The Hartree–Fock weight in HSNa, from energy moments

HSNa lies in the yz plane, with z pointing from S to Na and H on the +y side. It has S–H = 1.36 Å, S–Na = 2.48 Å and ∠HSNa = 93°. Ĥ is the Coulomb Hamiltonian of 8 electrons (20 more are frozen) in 7 orbitals: 9a′² 10a′² 11a′² 3a″² of Hartree–Fock (RHF) in cc-pVDZ, and the span of their 3 most occupied MP2 natural virtuals. Its rounded integrals define a finite-basis problem, not the continuum one. Energies are in mEh, with totals counted from E(RHF) = −560.003 Eh. The Fock levels are 9a′ −833 (75% on S), 10a′ −436 (68% on S), 11a′ −297 (93% on S), 3a″ −280 (96% on S), 12a′ 441, 13a′ 527 and 4a″ 608. Percentages are uncertified weights of orbitals on atoms and, below, of vectors in excitations i → a of the RHF determinant (only the largest are listed).

ψ is the lowest of 260 ¹A′ states (in Cs), with energy E₀. Bound w = |⟨Φ|ψ⟩|², for the RHF determinant Φ, from its Lanczos coefficients a_k (diagonal) and b_k, which encode its energy moments, and a sharp floor under the second level. Bounds are rounded outwards. Widths are taken from the printed bounds; other table entries, intermediate steps and diagnostics use unrounded values.

As exceptions, (V/D)², the share of the variance and the share of the slack come from the printed numbers.

The second ¹A′ level (92% 11a′ → 12a′), rounded down, is β = 369. A verified Cholesky factorization of Ĥ − β plus a rank-one term proves that only ψ lies below it (this step needs the whole matrix, and is not timed below). So w is Φ's whole weight below 369. These are the heaviest excitations in ψ, each with the norm V and mean energy D of its part of ĤΦ, and the first-order weight (V/D)² (all uncertified):
excitation | coupling V | energy D | (V/D)² | weight in ψ
10a′² → 12a′² | 113 | 1104 | 0.010 | 0.0086
11a′ 3a″ → 13a′ 4a″ | 96 | 1248 | 0.0059 | 0.0040
10a′ 11a′ → 12a′ 13a′ | 83 | 1243 | 0.0045 | 0.0027
11a′² → 13a′² | 69 | 1080 | 0.0041 | 0.0026
3a″² → 4a″² | 72 | 1192 | 0.0036 | 0.0026

Their V² make up 62% of the variance, b₁² = 250.04². With a₁ = 0, Cantelli's inequality gives w ≥ 369²/(369² + 250.04²) ≈ 0.685. Next, a₂ = 1508.04, so the Ritz values are 754.02 ∓ √(754.02² + 250.04²) = −40.38 and 1548.42. As E₀ is below the first, averaging (Ĥ − 1548.42)² in Φ gives w ≤ (250.04² + 1548.42²)/1588.80² ≈ 0.975 (Gauss). For the other side, the pivots of the Lanczos matrix minus β start from d₁ = −369, with d₂ = 1508.04 − 369 + 250.04²/369 = 1308.5. Closing the chain with a* = β + b₂²/d₂ = 369 + 457.21²/1308.5 = 528.8 makes β an eigenvalue, with the levels −52.1, 369 and 1719.9 (Gauss–Radau) and the lowest eigenvector (1, −0.2083, 0.1640). No spectrum with these moments has less weight below β (Chebyshev–Markov–Stieltjes), so w ≥ 1/(1 + 0.2083² + 0.1640²) ≈ 0.934.

Repeating this for 7 steps (0.7 ms to find a_k and b_k), the lowest levels also enclose E₀ (Lehmann, Ritz). The last column uses the uncertified w = 0.96913:
k | a_k | b_k | d_k | a* | E₀ ≥ | E₀ ≤ | w ≥ | w ≤ | width/(1 − w)
1 | 0 | 250 | −369 | 200 | −169.5 | 0 | 0.685 | 1 | 10
2 | 1508 | 457 | 1308 | 529 | −52.1 | −40.3 | 0.934 | 0.975 | 1.3
3 | 2272 | 797 | 1744 | 733 | −44.3 | −42.8 | 0.9640 | 0.9705 | 0.21
4 | 2277 | 950 | 1544 | 953 | −43.44 | −43.15 | 0.9679 | 0.9696 | 0.055
5 | 2626 | 1007 | 1673 | 975 | −43.278 | −43.221 | 0.96887 | 0.96925 | 0.012
6 | 2679 | 1134 | 1705 | 1124 | −43.249 | −43.235 | 0.969074 | 0.969174 | 0.0032
7 | 2525 | 1125 | 1401 | 1272 | −43.2434 | −43.2397 | 0.969118 | 0.969150 | 0.0010

At k = 3, 79% of the slack is in the lower bound, whose spectrum puts 0.0094 at 369. The true second level has 2.0×10⁻⁵, and the heaviest excited levels have 0.0017 at 967 (26% 10a′ 11a′ → 12a′ 13a′), 0.0023 at 1393 (21% 9a′ 3a″ → 12a′ 4a″) and 0.0082 at 1421 (13% 10a′ 3a″ → 12a′ 4a″), uncertified. Lowering β to 163 or 39 would leave w ≥ 0.950 or 0.874. Knowing E₀ = −43.24 would give Eckart's w ≥ 369/412.24 ≈ 0.895, and Gordon's w ≤ 1/(1 + (43.24/250.04)²) ≈ 0.971, and then [0.9643, 0.9695] at k = 2, [0.96848, 0.96921] at k = 3 and [0.96900, 0.96916] at k = 4.

Varying S–Na, with new orbitals each time:
S–Na | b₁ | a₂ | b₂ | β | w ≥ (Cantelli) | w at k = 2 | w later | heaviest excitation
2.20 Å | 256 | 1549 | 459 | 363 | 0.667 | [0.933, 0.975] | [0.9682, 0.9699] at k = 4 | 0.89% 10a′² → 12a′²
2.48 Å | 250 | 1508 | 457 | 369 | 0.685 | [0.934, 0.975] | [0.9679, 0.9696] at k = 4 | 0.86% 10a′² → 12a′²
2.90 Å | 244 | 1452 | 463 | 369 | 0.695 | [0.931, 0.974] | [0.9660, 0.9679] at k = 4 | 0.57% 10a′² → 13a′²
3.30 Å | 242 | 1431 | 479 | 356 | 0.684 | [0.925, 0.974] | [0.9631, 0.9662] at k = 4 | 0.87% 11a′² → 12a′²
4.00 Å | 238 | 1435 | 514 | 263 | 0.549 | [0.893, 0.975] | [0.9576, 0.9613] at k = 5 | 1.4% 11a′² → 12a′²